Closed walks for free fermions on an infinite decorated chain of four sites per cell

Each site has one fermion mode, and the number of particles is free. H is the sum of h over all shifts of the site numbers by multiples of 4. Enclose the ground-state energy per cell, e₀, for
  (a) h = (−2c₁†c₃ − 3c₁†c₄ − 3c₂†c₃ − 3c₂†c₇ − 3c₄†c₈ + h.c.)
  (b) h = (−c₁†c₃ + c₁†c₄ − 2c₂†c₃ − 2c₂†c₇ − c₄†c₈ + h.c.) + c₁†c₁ − c₂†c₂ + c₃†c₃ + c₄†c₄
  (c) h = (c₁†c₃ − c₁†c₄ + c₂†c₃ − c₂†c₇ + c₄†c₈ + h.c.)

Bounds, including intermediate ones, are rounded outwards (lower ones down, upper ones up). Percentages come from the rounded numbers as printed.

(a) Let T be the one-particle matrix, with traces per cell. Filling its negative levels gives e₀ = (tr T − S)/2, with S = tr |T|. S is bounded through the traces of powers of T, which are sums over closed walks. Here tr T = 0. Applied to each site's unit vector, T, T² and T³ give the nonzero amplitudes (with × marking repeats)
  site 1: {−3, −2}, {6 ×2, 9 ×2, 13}, {−93, −62, −27 ×4, −18 ×2}
  site 2: {−3 ×2}, {6 ×2, 9 ×2, 18}, {−93 ×2, −27 ×2, −18 ×2}
  site 3: {−3 ×2, −2}, {6, 9 ×2, 22}, {−93 ×2, −62, −27 ×2, −18 ×4}
  site 4: {−3 ×3}, {6, 9 ×4, 27}, {−135 ×2, −93, −27 ×4, −18 ×4}
Their squared norms add up to tr T² = 13 + 18 + 22 + 27 = 80, tr T⁴ = 403 + 558 + 682 + 1089 = 2732 and tr T⁶ = 16057 + 19404 + 23896 + 49311 = 108668. By Hölder's inequality, √((tr T²)³/tr T⁴) ≤ S ≤ √(n tr T²) for n sites. That is √(80³/2732) ≤ S ≤ √(4·80), or 13.6897 ≤ S ≤ 17.8886.

By the rows' sums of absolute values, every level has a size x between 0 and 9. Sum over the levels a polynomial that is nonnegative there, and whose only odd power is x:
  (x − 4)²(9 − x)(x + 17) = −x⁴ + 201x² − 1352x + 2448, so S ≤ (−2732 + 201·80 + 2448·4)/1352 = 445/26 ≤ 17.1154
  (x² − 9x + 17)²(x² + 18x + 98) = x⁶ − 111x⁴ + 6051x² − 24786x + 28322, so S ≤ (108668 − 111·2732 + 6051·80 + 28322·4)/24786 ≤ 16.2505
Finally, e₀ = −S/2.

Hence −8.1253 ≤ e₀ ≤ −6.8448, a gap of 19% of the upper bound's depth below the spectrum's mean (at 0). A grid of wavevectors gives −7.868 (uncertified).

(b) Here tr T = 2. Applied to each site's unit vector, T, T² and T³ give the nonzero amplitudes
  site 1: {−1, 1 ×2}, {−2, −1 ×2, 2 ×3, 3}, {−13, −4 ×2, −3 ×2, −1 ×2, 1 ×2, 2 ×2, 7 ×2}
  site 2: {−2 ×2, −1}, {2 ×2, 4 ×2, 9}, {−28 ×2, −9, −8 ×2, −4 ×2, 2 ×4}
  site 3: {−2 ×2, −1, 1}, {−2, −1, 4 ×2, 10}, {−28 ×2, −13, −8 ×2, −4 ×2, −3, 1 ×2, 4 ×2, 12}
  site 4: {−1 ×2, 1 ×2}, {−2 ×2, −1 ×3, 1 ×2, 2, 4}, {−8 ×2, −3 ×3, −1 ×2, 1 ×4, 2 ×2, 3 ×2, 7, 10}
So tr T² = 3 + 9 + 10 + 4 = 26, tr T⁴ = 27 + 121 + 137 + 33 = 318 and tr T⁶ = 329 + 1825 + 2084 + 336 = 4574. By Hölder's inequality, √(26³/318) ≤ S ≤ √(4·26), or 7.4344 ≤ S ≤ 10.1981.

Now x ≤ 6:
  (2x − 5)²(6 − x)(x + 11) = −4x⁴ + 339x² − 1445x + 1650, so S ≤ (−4·318 + 339·26 + 1650·4)/1445 ≤ 9.7869
  (x² − 5x + 5)²(x² + 10x + 30) = x⁶ − 35x⁴ + 575x² − 1250x + 750, so S ≤ (4574 − 35·318 + 575·26 + 750·4)/1250 = 9.1152
Finally, e₀ = (2 − S)/2.

Hence −3.5576 ≤ e₀ ≤ −2.7172, a gap of 23% of the upper bound's depth below the spectrum's mean (at 1). A grid of wavevectors gives −3.326.

(c) Here tr T = 0. Applied to each site's unit vector, T, T² and T³ give the nonzero amplitudes
  site 1: {−1, 1}, {−1 ×3, 1, 2}, {−4, −1 ×4, 1 ×2, 4}
  site 2: {−1, 1}, {−1 ×3, 1, 2}, {−4, −1 ×2, 1 ×2, 4}
  site 3: {−1, 1 ×2}, {−1 ×3, 3}, {−4, −1 ×5, 1, 4 ×2}
  site 4: {−1, 1 ×2}, {−1 ×3, 1 ×2, 3}, {−4, −1 ×5, 1 ×3, 5 ×2}
So tr T² = 2 + 2 + 3 + 3 = 10, tr T⁴ = 8 + 8 + 12 + 14 = 42 and tr T⁶ = 38 + 36 + 54 + 74 = 202. By Hölder's inequality, √(10³/42) ≤ S ≤ √(4·10), or 4.8795 ≤ S ≤ 6.3246.

Now x ≤ 3:
  (2x − 3)²(3 − x)(x + 6) = −4x⁴ + 99x² − 243x + 162, so S ≤ (−4·42 + 99·10 + 162·4)/243 = 490/81 ≤ 6.0494
  (x² − 3x + 2)²(x² + 6x + 11) = x⁶ − 12x⁴ + 75x² − 108x + 44, so S ≤ (202 − 12·42 + 75·10 + 44·4)/108 = 52/9 ≤ 5.7778
  x(x − 2)²(3 − x)(7x² + 49x + 100) = −7x⁶ + 131x⁴ − 1012x² + 1200x, so S ≥ (7·202 − 131·42 + 1012·10)/1200 = 377/75 ≥ 5.0266
Finally, e₀ = −S/2.

Hence −2.8889 ≤ e₀ ≤ −2.5133, a gap of 15% of the upper bound's depth below the spectrum's mean (at 0). A grid of wavevectors gives −2.768.